A nuclear rotor with a frozen quasiparticle at spin 33/2: bounds from sums of squares

A rigid core with rotational constants a_k = 1, 6, 2 carries a fixed angular momentum j = (0, 0, 13/2). Its energy is Σ a_k (S_k − j_k)², less the constant 84.5. On the 34 states of S = 33/2, with [S_x, S_y] = iS_z,
H = S_x² + 6 S_y² + 2 S_z² − 26 S_z.
Bound the lowest eigenvalue E.

Bounds are rounded outwards (lower ones down, upper ones up). Gaps and percentages come from the printed numbers, unless stated otherwise.

A coherent state along the unit vector n has ⟨S_x²⟩ = 264 n_x² + 8.25, so ⟨H⟩ = 264 n_x² + 1584 n_y² + 528 n_z² − 429 n_z + 74.25. At n = (0.58, 0, √0.6636), E ≤ 164.0. At the unrounded minimum the curvatures of ⟨H⟩/S are 10.88 and 160.0, so harmonic fluctuations would lower its 163.97 by (√160.0 − √10.88)²/4, to 142.11 (uncertified). With m the projection on the unrounded best n, the states m = 31/2 and 29/2 lie 85.4 and 167 above m = 33/2, and |⟨33/2|H|29/2⟩| ≈ 53.5. Mixing m ≥ 29/2 gives E ≤ 148.26, m ≥ 25/2 gives E ≤ 143.58, m ≥ 17/2 gives E ≤ 140.21 and m ≥ 1/2 gives E ≤ 136.62.

Berezin–Lieb. H is an integral over coherent-state projectors, which resolve the identity, of a function found by S_x → 17.5 n_x and S_x² → 17.5·18 n_x² − 8.75. So E is at least that function's minimum on the sphere. The function is 315 n_x² + 1890 n_y² + 630 n_z² − 455 n_z − 78.75. Adding −315 (n² − 1) and completing squares, E ≥ −78.75 + 315 − 227.5²/315 ≥ 71.9.

Real squares. Adding −1 times the Casimir S_x² + S_y² + S_z² = 288.75 gives H − 288.75 = 5 S_y² + S_z² − 26 S_z. Completing each square, E ≥ 288.75 − 13² ≥ 119.7. Equality would need the sharp values S_y = 0 and S_z = 13, against ΔS_x ΔS_y ≥ |⟨S_z⟩|/2 = 6.5.

Complex squares are positive too, and bring in the commutators:
A = 0.01 S_x + 0.2 iS_y, A†A = 0.0001 S_x² + 0.04 S_y² − 0.002 S_z,
B = 1.01 S_z − 12.9, B†B = 1.0201 S_z² − 26.058 S_z + 166.41.
With −0.99 times the Casimir,
H − 285.8625 = 0.01 S_x² + 5.01 S_y² + 1.01 S_z² − 26 S_z = A†A/0.01 + B†B/1.01 + r S_y² − 12.9²/1.01,
where r = 5.01 − 0.2²/0.01 ≈ 1.0 > 0. So E ≥ 285.8625 − 12.9²/1.01 ≥ 121.10.

Diagonalization gives E ≤ 134.1116, which is about 29.9 below the best coherent state's 163.97. Gaps are shares of that 29.9. The ground state's unrounded moments give ⟨A†A/0.01⟩ ≈ 2.0, ⟨B†B/1.01⟩ ≈ 10 and ⟨r S_y²⟩ ≈ 1.1. The harmonic estimate is too high by 27%. The best sums of squares of polynomials of degree d in the spin give these bounds, beside the (uncertified) moments of their dual solutions. Each row has its own certificate, which isn't printed, so d = 1 can beat the rounded squares above.
d | operators | E ≥ | gap | ⟨S_x²⟩ | ⟨S_y²⟩ | ⟨S_z²⟩ | ⟨S_z⟩ | time
1 | 4 | 121.4254 | 42% | 126.78 | 0.32 | 161.65 | 12.71 | 20 ms
2 | 9 | 133.9132 | 0.66% | 71.41 | 1.05 | 216.28 | 14.48 | 50 ms
3 | 16 | 134.1106 | 0.0033% | 69.04 | 1.05 | 218.66 | 14.56 | 0.2 s
exact | – | 134.1115 | – | 69.02 | 1.05 | 218.68 | 14.56 | –

For other spins, with the linear terms multiplied by S/16.5, the energy, that scale and each method's gap are below. The row S = 33/2 uses the figures above, and the others unrounded ones.
S | E ≤ | scale | Berezin–Lieb | real squares | d = 1 | d = 2
4 | 14.0 | 6.74 | 266% | 57% | 43% | 0.21%
8 | 39.1 | 14.5 | 218% | 47% | 38% | 0.22%
33/2 | 134.2 | 29.9 | 208% | 48% | 42% | 0.66%
33 | 481.2 | 53.5 | 238% | 66% | 62% | 3.3%
66 | 1803.0 | 92.4 | 288% | 92% | 90% | 8.1%